Weighted cluster bounds for the attractive Hubbard model on a chain with four-rings and four sites per cell at n = 1

Spin-½ electrons move on an infinite one-dimensional lattice with sites A, B, C and D in each cell. Each cell's bonds, with the far end's cell offset in brackets, are of four types:
  α: A–B, C–D
  β: A–C
  γ: B–D
  δ: D–B(1)
Coordination numbers are 2 for A and C, and 3 for B and D.

  H = −Σ_bonds t T_ij + Σ_sites (U/2) q_i²,

with T_ij = Σ_σ (c†_iσ c_jσ + h.c.) and q_i = n_i − 1. Here t = 1 and U = −6. There is n = 1 electron per site, and e is the ground-state energy per site. How well do clusters of 2 to 8 sites, and stars, bound e from below?

Bounds are rounded outwards (lower ones down, upper ones up), and levels are rounded down unless marked “about”. Gaps and percentages come from the printed numbers.

Single bonds. Sharing each site's terms equally among its bonds writes H as a sum of two-site operators h.
  α, 2 per cell (1 = A, 2 = B): h = −T_12 − 1.5 q_1² − q_2². With N = 0 to 4 electrons the lowest levels are −2.5, −1.25 − 0.25√17 ≥ −2.2808, −1.25 − 0.25√89 ≥ −3.6085, −1.25 − 0.25√17 ≥ −2.2808 and −2.5.
  β, 1 per cell (1 = A, 2 = C): h = −T_12 − 1.5(q_1² + q_2²). The levels are −3, −2.5, −4, −2.5 and −3.
  γ, 1 per cell (1 = B, 2 = D): h = −T_12 − (q_1² + q_2²). The levels are −2, −2, −1 − √5 ≥ −3.2361, −2 and −2.
  δ, 1 per cell (1 = D, 2 = B): the same h as γ.
The minima add, so e ≥ [2 × (−3.6085) − 4 − 3.2361 − 3.2361]/4 = −4.4223.

Stars. Give each site its own terms and half of each of its bonds. Its neighbours then enter through a single orbital 2, with hopping ½√(Σt²).
  A and C: Σt² = 2 × 1², so h = −√0.5 T_12 − 3 q_1², with lowest levels −3, −1.5 − 0.5√11 ≥ −3.1584, −1.5 − 0.5√17 ≥ −3.5616, −1.5 − 0.5√11 ≥ −3.1584 and −3 for N = 0 to 4.
  B and D: Σt² = 3 × 1², so h = −√0.75 T_12 − 3 q_1², with lowest levels −3, −1.5 − √3 ≥ −3.2321, −1.5 − 0.5√21 ≥ −3.7913, −1.5 − √3 ≥ −3.2321 and −3 for N = 0 to 4.
So e ≥ [2 × (−3.5616) + 2 × (−3.7913)]/4 ≥ −3.6765.

Upper bounds come from trial states. Uncorrelated sites, filled at random so as to minimize just the on-site terms, have energy −3. A Hartree–Fock state (densities that differ by up to 1.80 on equivalent sites) gives e ≤ −3.3904. Matrix-product states of bond dimension 16, 40 and 100 give e ≤ −3.4595, −3.4693 and −3.4696. A gap is the distance from a lower bound to −3.4696, relative to the energy −3 + 3.4696 = 0.4696 gained over the uncorrelated sites.

Anderson's clusters. Averaging a ground state over the lattice's symmetries keeps its energy and gives equivalent terms equal means. The equivalent sites are A ~ C and B ~ D. So if a cluster operator h has the same total coefficient, for each type of term, as one cell of H, then 4e = ⟨h⟩, which is at least the lowest level λ of h over all sectors of particle number and Sᶻ. Particle–hole symmetry makes a chemical potential unnecessary. A cluster's means refer to the lowest state of h, or to a mixture if there are several. Several clusters (I, II, …) may share h, and then their λ add. In equal sharing, each of them counts once for every symmetric copy that it has per cell. The table gives the lower bound on e when each total is shared equally, and when the shares are optimized. Sites are named by position, so B1 is site B of cell 1.
row | sites | shape | bonds | largest sector | equal weights | optimized | gap | seconds
(a) | A0 B0 C0; B0 D0 B1; A0 B0 D0 | path; path; path | 1α 1β; 1γ 1δ; 1α 1γ | 9 | −3.9657 | −3.8162 | 74% | <0.1
(b) | B0 C0 D0 B1; A0 B0 C0 D0 | star; 4-ring | 1α 1γ 1δ; 2α 1β 1γ | 36 | −3.7227 | −3.5834 | 24% | <0.1
(c) | A0 B0 C0 D0 B1 | 4-ring, one dangling site | 2α 1β 1γ 1δ | 100 | −3.5879 | −3.5265 | 12% | <0.1
(d) | A0 B0 C0 D0 A1 B1 | 4-ring, two dangling sites | 3α 1β 1γ 1δ | 400 | −3.6352 | −3.5234 | 11% | 0.2
(e) | D0 A1 B1 C1 D1 B2 | 4-ring, two dangling sites | 2α 1β 1γ 2δ | 400 | −3.5730 | −3.5035 | 7.2% | 0.1
(f) | A0 B0 C0 D0 A1 B1 C1 | 4-ring, three dangling sites | 3α 2β 1γ 1δ | 1225 | −3.5912 | −3.5222 | 11% | 1
(g) | A0 B0 C0 D0 A1 B1 D1 | 4-ring, three dangling sites | 3α 1β 2γ 1δ | 1225 | −3.6269 | −3.5086 | 8.3% | 1
(h) | A0 B0 C0 D0 A1 B1 C1 D1 | two 4-rings | 4α 2β 2γ 1δ | 4900 | −3.5713 | −3.4953 | 5.5% | 6
With equal weights (d), (f) and (g) each lose to some smaller cluster. Optimized, (c) with 5 sites beats every equal-weight row.

Number the sites as listed, from 1. Row (a) has bonds α 12, β 13 in I, γ 12, δ 23 in II and α 12, γ 23 in III. Its optimized weights round to
  h on I = −1.52 T_12 − T_13 − 5.5 q_1² + 0.08 q_3² − 0.93 q_2².
  h on II = −0.68 T_12 − T_23 + 0.07 q_1² − 3.03 q_2² − 0.81 q_3².
  h on III = −0.48 T_12 − 0.32 T_23 − 0.58 q_1² − 1.34 q_2² + 0.04 q_3².
With 0, 1, 2, … electrons the lowest levels are about −6.35, −6.68, −7.942, −7.944, −7.942, −6.68, −6.35 on I; −3.77, −4.04, −4.912, −4.911, −4.912, −4.04, −3.77 on II; −1.88, −2.01, −2.411, −2.411, −2.411, −2.01, −1.88 on III. The proved minima give e ≥ [−7.9445 − 4.9122 − 2.4108]/4 ≥ −3.8169. A separate certificate, not shown, has less rounded coefficients, and its own minima over all particle numbers give −3.8162.

Row (c) has bonds α 12 34, β 13, γ 24, δ 45. Its optimized weights round to
  h = −0.57 T_12 − 1.43 T_34 − T_13 − T_24 − T_45 − 2.52 q_1² − 3.48 q_3² − 0.21 q_2² − 5.65 q_4² − 0.14 q_5².
The levels are about −12.00, −12.30, −13.67, −13.62, −14.106, −13.94, −14.106, −13.62, −13.67, −12.30, −12.00. The proved minimum gives e ≥ −14.1060/4 = −3.5265.

Row (d) has bonds α 12 34 56, β 13, γ 24, δ 46. Its optimized weights round to
  h = −0.57 T_12 − 1.37 T_34 − 0.06 T_56 − T_13 − T_24 − T_46 − 2.54 q_1² − 3.47 q_3² + 0.01 q_5² − 0.23 q_2² − 5.32 q_4² − 0.45 q_6².
The levels are about −12.00, −12.24, −13.64, −13.66, −14.077, −14.091, −14.094, −14.091, −14.077, −13.66, −13.64, −12.24, −12.00. The proved minimum gives e ≥ −14.0939/4 ≥ −3.5235. A separate certificate with less rounded coefficients gives −3.5234.

Row (e) has bonds α 23 45, β 24, γ 35, δ 13 56. In its certificate, h is the sum over rows of the coefficient times the average of the operators.
operators | equal share | mean at equal shares (uncertified) | optimized coefficient, rounded
q_i² on B and D, total −6:
  q_1², q_6² | 1/2 | 0.94 | −0.05
  q_3², q_5² | 1/2 | 0.80 | −5.95
The terms that leave no choice add −2(T_23 + T_45)/2 − T_24 − T_35 − (T_13 + T_56)/2 − 6(q_2² + q_4²)/2.
The levels are about −12.00, −12.13, −13.40, −13.47, −13.87, −13.87, −14.014, −13.87, −13.87, −13.47, −13.40, −12.13, −12.00. The proved minimum gives e ≥ −14.0138/4 ≥ −3.5035. Equal weights let ⟨q_1²⟩ exceed ⟨q_3²⟩ by 0.14, and the optimum brings both to about 0.84.

Reweighting (e) gains 0.0695, or 67% of its gap at equal weights.

The gap 0.0339 of (e) splits among the terms of H by the difference of their uncertified means:
term | coefficient per site | mean in the bound | in the best trial state | part of the gap
T_ij on α bonds | −0.5 | 0.5747 | 0.6151 | −0.020
T_ij on β bonds | −0.25 | 0.8344 | 0.7931 | 0.010
T_ij on γ bonds | −0.25 | 0.6653 | 0.5579 | 0.027
T_ij on δ bonds | −0.25 | 0.9430 | 0.7265 | 0.054
q_i² on A and C | −1.5 | 0.8932 | 0.8968 | −0.005
q_i² on B and D | −1.5 | 0.8438 | 0.8650 | −0.032

Result: −3.4953 ≤ e ≤ −3.4696, a gap of 5.5%. The lower bound comes from row (h), by a separate certificate that is not shown. The best mean-field energy found, −3.3904, is too high by 0.0792 to 0.1049.